A parabolic quantum dot with Dresselhaus coupling in a magnetic field

An electron in the continuum plane has H = ½π² + 2r² + (1/3)(σ_xπ_x − σ_yπ_y) + ½σ_z, with π = p + 1.5(−y, x) for a field B = 3, Pauli matrices σ and ħ = m = e = 1. Enclose E, the lowest level with J = L_z − σ_z/2 = 3/2.

Bounds, including intermediate ones, are rounded outwards (lower ones down, upper ones up). Relative gaps and percentages come from the printed numbers.

The Fock–Darwin frequencies are Ω = √(4 + 2.25) = 2.5 and Ω ± B/2 = 4 and 1. With n₊ and n₋ circular quanta, L_z = n₊ − n₋ and the energy is 2.5 + 4n₊ + n₋ + ½σ_z. The coupling raises n₊ while turning ↓ to ↑, with the squared element (1/3·4)²(n₊ + 1)/2.5 = (32/45)(n₊ + 1), and raises n₋ while turning ↑ to ↓, with (2/45)(n₋ + 1). The sector is a chain with energies aᵢ and bonds bᵢ from i to i + 1:
i | n₊, n₋, spin | aᵢ | bᵢ²
0 | 1, 0, ↓ | 6 | 64/45
1 | 2, 0, ↑ | 11 | 2/45
2 | 2, 1, ↓ | 11 | 32/15
3 | 3, 1, ↑ | 16 | 4/45
4 | 3, 2, ↓ | 16 | 128/45
5 | 4, 2, ↑ | 21 | 2/15

Read as a gauge field, the coupling costs 1/9, and the diamagnetic inequality gives H ≥ 2 − 1/9 − 0.5 = 25/18. Completing a square on each mode instead leaves 2.5 − 0.5 − 8/45 for ↓ and 2.5 + 0.5 − 2/45 for ↑, so H ≥ 82/45.

Cutting the chain gives upper bounds. For lower bounds, Cauchy–Schwarz trades each bond b of the tail for shifts −w and −b²/w of its two sites. If the tail then stays above ε, there are at most as many levels below ε as negative pivots dᵢ = aᵢ − ε − bᵢ²/dᵢ₊₁.

Keep 3 sites, with w alternating between 0.21 and 0.0089 from b₂ on. Site 3 becomes 16 − 0.0089 − (32/15)/0.21 ≥ 5.832369, and site 4 becomes 16 − 0.21 − (4/45)/0.0089 ≥ 5.802484. Every two sites these rise by 1.6 and 0.0062. At ε = 5.729693:
  d₂ = 5.270307 − 0.21 ≈ 5.060307
  d₁ = 5.270307 − (2/45)/5.060307 ≈ 5.26152405
  d₀ = 0.270307 − (64/45)/5.26152405 ≈ 0.00000087
With no negative pivots, E ≥ 5.729693. The plain cut at ε = 5.729711 has
  d₂ = 5.270289
  d₁ = 5.270289 − (2/45)/5.27029 ≈ 5.26185598
  d₀ = 0.270289 − (64/45)/5.26185598 ≈ −0.000000082
With one negative pivot, E ≤ 5.729711.

Keep 4 sites, with w alternating between 0.0089 and 0.19 from b₃ on. Site 4 becomes 16 − 0.19 − (4/45)/0.0089 ≥ 5.822484394, and site 5 becomes 21 − 0.0089 − (128/45)/0.19 ≥ 6.020339766. Every two sites these rise by 0.0062 and 1.3. At ε = 5.729694002:
  d₃ = 10.270305998 − 0.0089 ≈ 10.261406
  d₂ = 5.270305998 − (32/15)/10.261406 ≈ 5.062407262
  d₁ = 5.270305998 − (2/45)/5.062407262 ≈ 5.26152668766
  d₀ = 0.270305998 − (64/45)/5.26152668766 ≈ 0.000000000017
With no negative pivots, E ≥ 5.729694002. The plain cut at ε = 5.729694018 has
  d₃ = 10.270305982
  d₂ = 5.270305982 − (32/15)/10.270306 ≈ 5.0625874
  d₁ = 5.270305982 − (2/45)/5.0625874 ≈ 5.261526984
  d₀ = 0.270305982 − (64/45)/5.261526984 ≈ −0.00000000076
With one negative pivot, E ≤ 5.729694018.

In exact arithmetic, with gaps relative to the oscillator energy 2.5:
sites | first w | lower | upper | relative gap | seconds
1 | 0.28 | 5.71 | 6.01 | 0.12 | 0.04
2 | 0.0089 | 5.72968 | 5.73013 | 1.8e-4 | 0.04
3 | 0.21 | 5.729693 | 5.729711 | 7.2e-6 | 0.04
4 | 0.0089 | 5.729694002 | 5.729694018 | 6.4e-9 | 0.04

The eigenstate's weights on sites 0 to 3 are about 0.9510, 0.0489, 8.5e-5 and 1.7e-6 (uncertified). They give ⟨σ_z⟩ ≈ −0.902. Second-order perturbation theory from site 0 gives 6 − (64/45)/5 ≈ 5.7156, which is below the best lower bound by 0.56% of 2.5.

The lowest level at six values of J:
J | without the coupling | lower | upper
3/2 | 6 | 5.72969 | 5.72970
1/2 | 2 | 1.86137 | 1.86138
−1/2 | 3 | 2.71120 | 2.71121
−3/2 | 4 | 3.62802 | 3.62803
−5/2 | 5 | 4.56316 | 4.56317
−7/2 | 6 | 5.50811 | 5.50812
Of these, J = 1/2 is the lowest. Any other J has n₊ ≥ 2 or n₋ ≥ 4, so its quanta carry at least 4. Completing squares with a share 0.2 of that energy absorbs the coupling, and leaves at least 2.5 + 0.8·4 + min(−0.5 − (8/45)/0.2, 0.5 − (2/45)/0.2) ≥ 4.311, so J = 1/2 is the ground state.